Ground-state bootstrap of a double well coupled to three harmonic modes

On the whole of ℝ⁴, with ħ = 1, H = ½(p_x² + p_y² + p_z² + p_w²) + V and
  V = 0.25(x² − 3)² + y² + x²y² + 0.5z² + x²z² + (w − x/2)².
Bound the ground energy E₀ on both sides.

Bounds, including derived ones, are rounded outwards (lower ones down, upper ones up). Widths, growth factors and percentages come from the printed numbers, and keep two significant digits.

Expanded, V = 0.25x⁴ + x²y² + x²z² − 1.25x² − xw + y² + 0.5z² + w² + 2.25. The ground state is invariant under z → −z, y → −y and (x, w) → (−x, −w). The partial derivatives of V are
  V_x = x³ + 2xy² + 2xz² − 2.5x − w
  V_y = 2x²y + 2y
  V_z = 2x²z + z
  V_w = −x + 2w
Stationarity, ⟨[H, O]⟩ = 0, gives
  O = xp_x: ⟨p_x²⟩ = ⟨x⁴⟩ + 2⟨x²y²⟩ + 2⟨x²z²⟩ − 2.5⟨x²⟩ − ⟨xw⟩
  O = yp_y: ⟨p_y²⟩ = 2⟨x²y²⟩ + 2⟨y²⟩
  O = zp_z: ⟨p_z²⟩ = 2⟨x²z²⟩ + ⟨z²⟩
  O = wp_w: ⟨p_w²⟩ = −⟨xw⟩ + 2⟨w²⟩
  O = xp_w − wp_x: −⟨x³w⟩ − 2⟨xy²w⟩ − 2⟨xz²w⟩ − ⟨x²⟩ + 4.5⟨xw⟩ + ⟨w²⟩ = 0
So E₀ = ⟨ε⟩, with ε = 0.75x⁴ + 3x²y² + 3x²z² − 2.5x² − 2xw + 2y² + z² + 2w² + 2.25.

Every state has ⟨O†O⟩ ≥ 0, and the ground state also has ⟨O†[H, O]⟩ ≥ 0, as O cannot lower its energy. For O = ∂_x + W, with a polynomial W, these are ⟨P⟩ ≥ 0 and ⟨N⟩ ≥ 0, where
  P = xV_x + W² − W_x, N = ½V_xx − 2WV_x + 0.5|∇W|², and likewise in the other variables.

From below:
  O = ∂_x + 0.4x − 0.6w: P₁ = x⁴ + 2x²y² + 2x²z² − 2.34x² − 1.48xw + 0.36w² − 0.4
  O = ∂_y + 1.3y: P₂ = 2x²y² + 3.69y² − 1.3
  O = ∂_z + 0.9z: P₃ = 2x²z² + 1.81z² − 0.9
  O = ∂_w − 0.6x + 1.2w: P₄ = 0.36x² − 2.44xw + 3.44w² − 1.2
  ε − 0.5P₁ − 0.5P₂ − 0.5P₃ − 0.5P₄ = 0.25x⁴ + x²y² + x²z² − 1.51x² − 0.04xw + 0.155y² + 0.095z² + 0.1w² + 4.15
This equals 1.8 + 0.155y² + x²y² + 0.095z² + x²z² + Σ vᵀGv, where the positive pivots of G's Gaussian elimination show that it is a sum of squares:
  v = (x², 1), G = [0.25, −0.7585; −0.7585, 2.35], pivots ≈ 0.25, 0.049
  v = (w, x), G = [0.1, −0.02; −0.02, 0.007], pivots ≈ 0.10, 0.0030
Hence E₀ ≥ 1.8.

Give weight 1 to x, y and z and weight 2 to w and each momentum. Both conditions, for all O up to a total weight, and stationarity, for products of two such O, form a semidefinite program in the moments. Its least and greatest ⟨H⟩ bound E₀, and its duals are checked exactly. The width between the bounds is relative to the zero-point energy, E₀ − min V ≈ 4.03.

constraints | free moments | lower | upper | width | seconds
⟨V⟩ with position moments only | 11 | 0 | none | — | 0.06
weight 2, without ⟨O†[H, O]⟩ ≥ 0 | 11 | 2.03 | none | — | 0.1
weight 2 (15 operators) | 11 | 2.03 | 4.80 | 0.69 | 0.2
weight 3 (40 operators) | 39 | 3.963 | 4.30 | 0.084 | 0.4
weight 4 (100 operators) | 90 | 4.02890 | 4.058 | 0.0072 | 3
weight 5 (216 operators) | 220 | 4.029709 | 4.02983 | 3.0×10⁻⁵ | 49

Trial states give E₀ ≤ 4.24 (Hartree product) and E₀ ≤ 4.029727 (26 oscillator states a variable). The bootstrap's upper bound passes the first at weight 4.

With constraints left out at weight 4, each bound's distance from the opposite end of the best interval, [4.029709, 4.029727], grows by the factor in brackets:

restriction | lower | upper
momenta appear in no product | 3.941 (×110) | 4.58 (×19)
no product of two momenta | 4.0234 (×7.7) | 4.122 (×3.3)
no O above weight 2 mixes variables | 3.89 (×170) | 4.37 (×12)
⟨O†O⟩ only to weight 3 | 4.0213 (×10) | 4.15 (×4.3)
no O of weight 4 acts on z | 4.0197 (×12) | 4.16 (×4.6)

The same constraints bound other means. The further columns are uncertified.

mean of | certified at weight 4 | a loose optimum at weight 2, without ⟨O†[H, O]⟩ ≥ 0 | Hartree product state
x² | [1.18, 1.30] | 3.023 | 1.33
y² | [0.2493, 0.2560] | 0.35 | 0.23
z² | [0.293, 0.306] | 0.50 | 0.26
w² | [0.567, 0.601] | 1.01 | 0.58
x²y² | [0.250, 0.270] | 0 within 10⁻⁴ | 0.31
z²w² | [0.1594, 0.1637] | not fixed | 0.15
y²w² | [0.1363, 0.1413] | not fixed | 0.13
x⁴ | [2.85, 3.18] | 9.137 | 3.16
p_x² | [0.484, 0.566] | 0.21 | 0.69

The loose optimum has ⟨x⁴⟩/⟨x²⟩² = 1.00, as if |x| took a single value, while the true ratio is in [1.68, 2.29]. A Gaussian with variances 0.3, 0.23, 0.25 and 0.35, centred at (−1.1, 0, 0, −0.53), gives E₀ ≤ 4.286, above the best upper bound by 6.4% of the zero-point energy. The harmonic approximation min V + ½Σω, with min V ≈ 0 and ω ≈ 1.34, 2.59, 2.65, 2.83, gives 4.705, which is provably too high.